Classical Heisenberg spins on the chain, with J₁, J₂, J₃, J₄ and J₆

The infinite chain has a site at every integer x, and R is the distance between two sites. Each site has a classical unit vector S in three dimensions, and H = Σ J Sᵢ·Sⱼ, counting each pair once, with couplings labelled by symmetry class.

class | R² | example | pairs per site
1 | 1 | 0 to 1 | 1
2 | 4 | 0 to 2 | 1
3 | 9 | 0 to 3 | 1
4 | 16 | −3 to 1 | 1
6 | 36 | −4 to 2 | 1

Bound the ground-state energy per site, E₀, for (J₁, J₂, J₃, J₄, J₆) = (4, 4, 4, −2, −1), (6, 5, 2, −6, 6), (8, −1, 1, 1, 1) and (−10, 3, −3, 1, 2).

Decimal bounds are rounded outwards (lower ones down, upper ones up). Gaps come from the printed bounds.

The Luttinger–Tisza method relaxes |S| = 1 on every site to ⟨|S|²⟩ = 1 on average. The energy is then a quadratic form in Fourier modes, so E₀ ≥ min λ(k), where λ is Λ = ½ Σ J e^(ik·r), summed over the separations r. Here k·r = ux.
Λ = J₁ cos u + J₂ cos 2u + J₃ cos 3u + J₄ cos 4u + J₆ cos 6u

Symmetric points of the zone give:
k₁ = 0°: J₁ + J₂ + J₃ + J₄ + J₆
k₂ = 180°: J₂ + J₄ + J₆ − J₁ − J₃

For (4, 4, 4, −2, −1), in terms of each class's mean C = ⟨Sᵢ·Sⱼ⟩, the energy per site is E = 4C₁ + 4C₂ + 4C₃ − 2C₄ − C₆ ≥ −15. A squared sum of the spins a, b, c, … of a cluster is never negative, and averaging it over the cluster's symmetry images constrains these means. Brackets give the classes of its pairs. Elaborate squares can do better than simple ones, but are listed only where they match the best bound from λ.
On the straight row a at −3, b at 0, c at 3 [ab, bc in class 3; ac in 6], ⟨|a + 2b + c|²⟩ = 6 + 8C₃ + 2C₆, so L₁ = 3 + 4C₃ + C₆ ≥ 0.
On the straight row a at −2, b at 0, c at 2, d at 4 [ab, bc, cd in 2; ac, bd in 4; ad in 6], ⟨|a + b − c − d|²⟩ = 4 + 2C₂ − 4C₄ − 2C₆, so L₂ = 2 + C₂ − 2C₄ − C₆ ≥ 0.
On the straight row a at −1, b at 0, c at 1, d at 2 [ab, bc, cd in 1; ac, bd in 2; ad in 3], ⟨|a + b + c + d|²⟩ = 4 + 6C₁ + 4C₂ + 2C₃, so L₃ = 2 + 3C₁ + 2C₂ + C₃ ≥ 0.
On the sites of L₂, ⟨|2a + b − c − 2d|²⟩ = 10 + 6C₂ − 8C₄ − 8C₆, so L₄ = 5 + 3C₂ − 4C₄ − 4C₆ ≥ 0. So E + 7 = (2/3)L₁ + (1/3)L₂ + (4/3)L₃ + (1/3)L₄ ≥ 0.
In floating point, λ = 9, −7 at the symmetric points. The least found is −7, at k₂.
Collinear spins at azimuth k·r on the site at r, with k = 180°, all at polar angle 90° (as whenever none is given), have C = (−1, 1, −1, 1, 1) and E = −7. So E₀ = −7. Relative to the size of the upper bound, the gaps were 114% (bonds) and 0 (squares). The lower bound used only ⟨|S|²⟩ = 1, so it holds for every mode. The uniform mode has eigenvalue 9, so at magnetization M, E ≥ −7 + 16M², and a field h ≥ 32, which adds −hM, saturates the spins.

For (6, 5, 2, −6, 6), E = 6C₁ + 5C₂ + 2C₃ − 6C₄ + 6C₆ ≥ −25. Better, E + 17 = 2L₃ + (1 + C₂) + 6(1 − C₄) + 6(1 + C₆) ≥ 0.
Here λ = 13, −3 at the symmetric points. Along k = q, with t = cos q, λ = 192t⁶ − 336t⁴ + 8t³ + 166t² − 17, which is least at t = 0. The least found is −17, at k = 90°.
Coplanar spins with k = 90° have C = (0, −1, 0, 1, −1) and E = −17. So E₀ = −17. The gaps were 47% (bonds) and 0 (squares).

For (8, −1, 1, 1, 1), E = 8C₁ − C₂ + C₃ + C₄ + C₆ ≥ −12.
On the straight row a at −2, b at 0, c at 1, d at 2 [bc, cd in 1; ab, bd in 2; ac in 3; ad in 4], L₅ = ⟨|a − b + c + 2d|²⟩ = 7 + 2C₁ − 6C₂ + 2C₃ + 4C₄ ≥ 0.
On the straight row a at −3, b at 0, c at 1, d at 3 [bc in 1; cd in 2; ab, bd in 3; ac in 4; ad in 6], ⟨|a + b + c + d|²⟩ = 4 + 2C₁ + 2C₂ + 4C₃ + 2C₄ + 2C₆, so L₆ = 2 + C₁ + C₂ + 2C₃ + C₄ + C₆ ≥ 0.
On the sites of L₁, L₇ = ⟨|a + b + c|²⟩ = 3 + 4C₃ + 2C₆ ≥ 0.
On the straight row 0, 1, 2 [ab, bc in 1; ac in 2], ⟨|a + 2b + c|²⟩ = 6 + 8C₁ + 2C₂, so L₈ = 3 + 4C₁ + C₂ ≥ 0.
On the straight row −4, 0, 2 [bc in 2; ab in 4; ac in 6], ⟨|a − b + 2c|²⟩ = 6 − 4C₂ − 2C₄ + 4C₆, so L₉ = 3 − 2C₂ − C₄ + 2C₆ ≥ 0. So E + 505/54 = (55/162)L₅ + (5/81)L₆ + (4/81)L₇ + (49/27)L₈ + (34/81)L₉ ≥ 0.
Here λ = 10, −8 at the symmetric points. Along k = q, with t = cos q, λ = 32t⁶ − 40t⁴ + 4t³ + 8t² + 5t + 1, which is least at t = −0.9144. The least found is −9.2001, at k = 156.1°. A grid of N steps along each reciprocal period misses at most B(2π/N)²/8, where B sums bounds on Λ's second derivatives in those phases. With B = 73, the grids N = 8, 64, 8192 (refined only where needed, in interval arithmetic) have the least λ = −8, −9.1879, −9.2001, and so prove E₀ ≥ −13.7, −9.276, −9.2002.
Coplanar spins with k = 156.1° have C = (−0.91425, 0.67172, −0.31399, −0.09758, −0.80282) and E ≤ −9.2001. So −9.2002 ≤ E₀ ≤ −9.2001. The gaps were 30% (bonds), 1.6% (squares) and 0.0011% (Luttinger–Tisza, all from the grid and rounding).

For (−10, 3, −3, 1, 2), E = −10C₁ + 3C₂ − 3C₃ + C₄ + 2C₆ ≥ −19.
On the sites of L₈, ⟨|2b − a − c|²⟩ = 6 − 8C₁ + 2C₂, so L₁₀ = 3 − 4C₁ + C₂ ≥ 0.
On the sites of L₆, ⟨|a − b + c + d|²⟩ = 4 − 2C₁ + 2C₂ − 4C₃ + 2C₄ + 2C₆, so L₁₁ = 2 − C₁ + C₂ − 2C₃ + C₄ + C₆ ≥ 0.
On the sites of L₁, L₁₂ = ⟨|a − b + c|²⟩ = 3 − 4C₃ + 2C₆ ≥ 0. So E + 203/20 = (1/5)L₉ + (11/5)L₁₀ + (6/5)L₁₁ + (3/20)L₁₂ + (1/10)(1 + C₆) ≥ 0.
Here λ = −7, 19 at the symmetric points. Along k = q, with t = cos q, λ = 64t⁶ − 88t⁴ − 12t³ + 34t² − t − 4, which is least at t = 0.8971. The least found is −9.8343, at k = 26.2°. With B = 137, the grids N = 8, 64, 8192 have the least λ = −7, −9.7908, −9.8343, and so prove E₀ ≥ −17.6, −9.96, −9.8344.
Coplanar spins with k = 26.2° have C = (0.897258, 0.610145, 0.197657, −0.255446, −0.921863) and E ≤ −9.8342. So −9.8344 ≤ E₀ ≤ −9.8342. The gaps were 93% (bonds), 3.2% (squares) and 0.0020% (Luttinger–Tisza, all from the grid and rounding).